The band edge of a layered potential

(a) A particle on the line has H = −d²/dx² + V (ħ²/2m = 1). V is periodic, and each period has layers of widths w = (1/4, 1/2, 1/2, 1/4, 1/4) and heights h = (0, 2, 8, 6, 1). Enclose the bottom E₀ of the spectrum.
(b) As in (a), with h = (0, 4, 8, 6, 1).
(c) As in (a), with h = (0, 16, 8, 6, 1).

Bounds are rounded outwards (lower ones down, upper ones up), the free gap is rounded down, and the rank-one test's sum is rounded up. Percentages come from the rounded numbers as printed.

(a) The bottom belongs to a periodic function, and H ≥ V + W′ − W² for any W. The mean of V is μ = (1 + 4 + 3/2 + 1/4)/(7/4) = 27/7, an upper bound. With W′ = μ − V, W passes the interfaces at 0, 27/28, 53/28, −5/28, −5/7, 0 plus a constant, so centring it gives E₀ ≥ 27/7 − (73/56)² = 6767/3136 > 2.1578.

On one period −d²/dx² ≥ Δ(1 − |1⟩⟨1|), with Δ ≤ 4π²/(Σw)², the free gap, and |1⟩ the normalized constant. By Cauchy–Schwarz, H ≥ E if E < Δ and Σw/(h + Δ − E) ≤ Σw/Δ. Here 64π²/49 > 25/2 = Δ, and E = 25/8 passes the rank-one test: 2/75 + 4/91 + 4/139 + 2/123 + 2/83 ≤ 0.13976 ≤ 7/50. So E₀ ≥ 25/8 = 3.125.

For an upper bound let g be periodic with mean zero and g″ = V − μ, so that ∫Vg = −∫g′². At depth t in each layer, the first-order correction is
  g = 57/224 + 17t/28 − 27t²/14: ∫g′² = 73/3136, ∫g² = 9071/430080
  g = 2/7 − 5t/14 − 13t²/14: ∫g′² = 439/1176, ∫g² = 671/47040
  g = −1/8 − 9t/7 + 29t²/14: ∫g′² = 247/1176, ∫g² = 1829/47040
  g = −1/4 + 11t/14 + 15t²/14: ∫g′² = 127/448, ∫g² = 3397/602112
  g = 3/224 + 37t/28 − 10t²/7: ∫g′² = 2287/9408, ∫g² = 4069/602112
In all ∫g′² = 1523/1344, ∫g² = 5323/61440 and ∫(V − μ)g² = 1237/26880. So 1 + g gives E₀ ≤ 27/7 + (−1523/1344 + 1237/26880)/(7/4 + 5323/61440) < 3.2653.

So 3.1250 ≤ E₀ ≤ 3.2653, a gap of 23% of the depth below V's mean (0.599). Numerically (uncertified) E₀ ≈ 3.25827. On the same scale the lower bounds 2.1578 and 3.1250 miss it by 184% and 22%, and the upper bounds 3.8572 and 3.2653 by 100% and 1.2%.

(b) The mean of V is μ = (2 + 4 + 3/2 + 1/4)/(7/4) = 31/7, an upper bound. With W′ = μ − V, W passes the interfaces at 0, 31/28, 37/28, −13/28, −6/7, 0 plus a constant, so centring it gives E₀ ≥ 31/7 − (61/56)² = 10167/3136 > 3.2420.

Here 64π²/49 > 25/2 = Δ, and E = 37/10 passes the rank-one test: 5/176 + 5/128 + 5/168 + 5/296 + 5/196 ≤ 0.13964 ≤ 7/50. So E₀ ≥ 37/10 = 3.7.

At depth t in each layer, the first-order correction is
  g = 9/32 + 11t/28 − 31t²/14: ∫g′² = 43/1344, ∫g² = 60983/3010560
  g = 27/112 − 5t/7 − 3t²/14: ∫g′² = 19/56, ∫g² = 3023/376320
  g = −19/112 − 13t/14 + 25t²/14: ∫g′² = 157/1176, ∫g² = 817/25088
  g = −3/16 + 6t/7 + 11t²/14: ∫g′² = 2641/9408, ∫g² = 2481/1003520
  g = 17/224 + 5t/4 − 12t²/7: ∫g′² = 577/3136, ∫g² = 31733/3010560
In all ∫g′² = 1303/1344, ∫g² = 31769/430080 and ∫(V − μ)g² = −107/11760. So 1 + g gives E₀ ≤ 31/7 + (−1303/1344 − 107/11760)/(7/4 + 31769/430080) < 3.8921.

So 3.7000 ≤ E₀ ≤ 3.8921, a gap of 36% of the depth below V's mean (0.541). Numerically (uncertified) E₀ ≈ 3.88712. On the same scale the lower bounds 3.2420 and 3.7000 miss it by 119% and 35%, and the upper bounds 4.4286 and 3.8921 by 100% and 0.92%.

(c) The mean of V is μ = (8 + 4 + 3/2 + 1/4)/(7/4) = 55/7, an upper bound. With W′ = μ − V, W passes the interfaces at 0, 55/28, −59/28, −61/28, −12/7, 0 plus a constant, so centring it gives E₀ ≥ 55/7 − (29/14)² = 699/196 > 3.56.

Here 64π²/49 > 25/2 = Δ, and E = 16/3 passes the rank-one test: 3/86 + 3/139 + 3/91 + 3/158 + 3/98 ≤ 0.13904 ≤ 7/50. So E₀ ≥ 16/3 > 5.33.

At depth t in each layer, the first-order correction is
  g = 99/224 − 25t/28 − 55t²/14: ∫g′² = 9025/9408, ∫g² = 247/12288
  g = −3/112 − 20t/7 + 57t²/14: ∫g′² = 403/392, ∫g² = 34103/376320
  g = −7/16 + 17t/14 + t²/14: ∫g′² = 919/1176, ∫g² = 3069/125440
  g = 3/16 + 9t/7 − 13t²/14: ∫g′² = 379/1344, ∫g² = 28589/1003520
  g = 101/224 + 23t/28 − 24t²/7: ∫g′² = 193/3136, ∫g² = 175157/3010560
In all ∫g′² = 4183/1344, ∫g² = 13631/61440 and ∫(V − μ)g² = 1769/13440. So 1 + g gives E₀ ≤ 55/7 + (−4183/1344 + 1769/13440)/(7/4 + 13631/61440) < 6.35.

So 5.33 ≤ E₀ ≤ 6.35, a gap of 63% of the depth below V's mean (1.61). Numerically (uncertified) E₀ ≈ 6.251. On the same scale the lower bounds 3.56 and 5.33 miss it by 167% and 57%, and the upper bounds 7.86 and 6.35 by 100% and 6.1%.